Two-sided bounds on the ionization energies of trans-HSiSH

HSiSH is a chain H–Si–S–H′ with dihedral angle τ (0° is cis), with z pointing from Si to S and H in the yz plane on the +y side. It has Si–H = 1.53 Å, Si–S = 2.15 Å, S–H′ = 1.36 Å, ∠HSiS = 90°, ∠H′SSi = 98° and τ = 180°. Ĥ is the Coulomb Hamiltonian of 8 electrons (24 more are frozen) in 7 orbitals: 11a′² 12a′² 3a″² 13a′² of Hartree–Fock (RHF) in cc-pVDZ, and the span of their 3 most occupied MP2 natural virtuals. Its rounded integrals define a finite-basis problem, not the continuum one. Energies are in eV, with totals counted from E(RHF) = −687.612 Eh. The Fock levels are 11a′ −14.30 (60% on S), 12a′ −12.40 (42% on S), 3a″ −10.78 (91% on S), 13a′ −9.25 (71% on Si), 4a″ 4.90, 14a′ 7.31 (57% on Si) and 15a′ 10.82. Percentages are uncertified weights of orbitals on atoms and, below, of vectors in excitations i → a of the RHF determinant (only the largest are listed).

ψ is the lowest of 260 ¹A′ states (in Cs). Bound the vertical ionization energies I₁ ≤ I₂ ≤ …, counted within each symmetry, to ²A′ and ²A″ states of HSiSH⁺ in the same orbitals, with trial spaces of up to n + 1 holes and n particles (1h, 2h1p, …) and sharp floors under higher levels. Bounds are rounded outwards. Widths are taken from the printed bounds; other table entries, intermediate steps and diagnostics use unrounded values.

As exceptions, the intervals for I + ε and comparisons between bounds come from the printed numbers. In the tables, the Ritz value θ₁ is an upper bound, and so is rounded up.

A converged Temple bound fixes ψ's energy at −0.9501. Counted from there, Ritz values θ_j are upper bounds on I_j. Let W be the Gram matrix of their residuals, with W₁₁ = σ₁². Let β_m be level m + 1, rounded down after an untimed diagonalization and proved by a Cholesky factorization, so that I_(m+1) ≥ β_m. If θ_m < β_m, the eigenvalues of the m×m matrix θ_j δ_jk − W_jk/√((β_m − θ_j)(β_m − θ_k)) are lower bounds on I₁ to I_m (Lehmann; Temple for m = 1).

²A′ has 404 states, beginning with 94% 13a′ hole, 89% 12a′ hole, 86% 11a′ hole and 86% 3a″ 13a′ → 4a″, and β₁ = 12.16, β₂ = 13.91 and β₃ = 16.06. The bare 13a′ hole has θ = 9.246 + 0.950, and 26% of its variance is from 2h1p terms; its largest part is 16% 11a′² 13a′ → 15a′². At 3h2p, θ₁ = 8.979, θ₂ = 12.208, W₁₁ = 1.464, W₂₂ = 1.715 and |W₁₂| = 0.1885. Temple gives I₁ ≥ 8.979 − 1.464/(12.16 − 8.979) ≈ 8.51. For m = 2 the diagonal is 8.979 − 1.464/4.931 = 8.68 and 12.208 − 1.715/1.702 = 11.20, and the coupling 0.1885/√(4.931×1.702) = 0.0651, so I₁ ≥ 8.68 and I₂ ≥ 11.20.
space | size | ms | θ₁ | σ₁ | I₁ ≥ (m = 1) | I₁ ≥ (m = 2) | I₁ ≥ (m = 3) | I₂ without β₁ | I₃ without β₂
1h | 3 | 1 | 10.20 | 5.52 | −5.33 | −33.56 | −20.06 | [3.79, 13.36] | [5.20, 15.25]
2h1p | 29 | 1 | 9.72 | 4.77 | 0.38 | −4.66 | 3.46 | [5.74, 12.85] | [8.81, 14.51]
3h2p | 127 | 2 | 8.98 | 1.21 | 8.51 | 8.68 | 8.77 | [11.73, 12.21] | [12.96, 13.98]
4h3p | 277 | 6 | 8.97 | 0.862 | 8.72 | 8.80 | 8.85 | [12.03, 12.18] | [13.79, 13.93]
5h4p | 375 | 12 | 8.9481 | 0.101 | 8.9448 | 8.9459 | 8.9466 | [12.1612, 12.1656] | [13.9097, 13.9184]
6h5p | 401 | 12 | 8.9480 | 0.0658 | 8.9466 | 8.9470 | 8.9473 | [12.1644, 12.1654] | [13.9176, 13.9181]
At 3h2p, m = 3 is 2.2 times as tight as Temple.

²A″ has 380 states, beginning with 93% 3a″ hole, 83% 13a′² → 4a″, 93% 3a″ 13a′ → 14a′ and 90% 12a′ 13a′ → 4a″, and β₁ = 16.09, β₂ = 17.53 and β₃ = 18.72. The bare 3a″ hole has θ = 10.778 + 0.950, and 34% of its variance is from 2h1p terms; its largest part is 15% 11a′² 3a″ → 15a′². At 2h1p, Temple gives I₁ ≥ 11.001 − 4.077²/(16.09 − 11.001) ≈ 7.73.
space | size | ms | θ₁ | σ₁ | I₁ ≥ (m = 1) | I₁ ≥ (m = 2) | I₁ ≥ (m = 3)
1h | 1 | 0.7 | 11.73 | 5.56 | 4.64 | – | –
2h1p | 23 | 1 | 11.01 | 4.08 | 7.73 | −10.38 | −2.62
3h2p | 117 | 2 | 10.44 | 1.41 | 10.08 | 5.79 | 6.82
4h3p | 263 | 6 | 10.399 | 0.613 | 10.332 | 10.345 | 10.353
5h4p | 357 | 10 | 10.3916 | 0.127 | 10.3887 | 10.3892 | 10.3896
6h5p | 379 | 12 | 10.3914 | 0.0334 | 10.3911 | 10.3911 | 10.3911
At 4h3p, m = 3 is 1.5 times as tight as Temple. At 3h2p, m = 2 is 13 times looser than Temple.

The best bounds, including those from β, compare with Koopmans' theorem (ε is the Fock level, as rounded) as follows, for the distinct tabulated levels enclosed to within 2 eV:
state | largest part | I | width/I | Koopmans' −ε | I + ε
1 ²A′ | 94% 13a′ hole | [8.9473, 8.9480] | 0.0078% | 9.25 | [−0.3027, −0.3020]
1 ²A″ | 93% 3a″ hole | [10.3911, 10.3914] | 0.0029% | 10.78 | [−0.3889, −0.3886]
2 ²A′ | 89% 12a′ hole | [12.1644, 12.1654] | 0.0082% | 12.40 | [−0.2356, −0.2346]
3 ²A′ | 86% 11a′ hole | [13.9176, 13.9181] | 0.0036% | 14.30 | [−0.3824, −0.3819]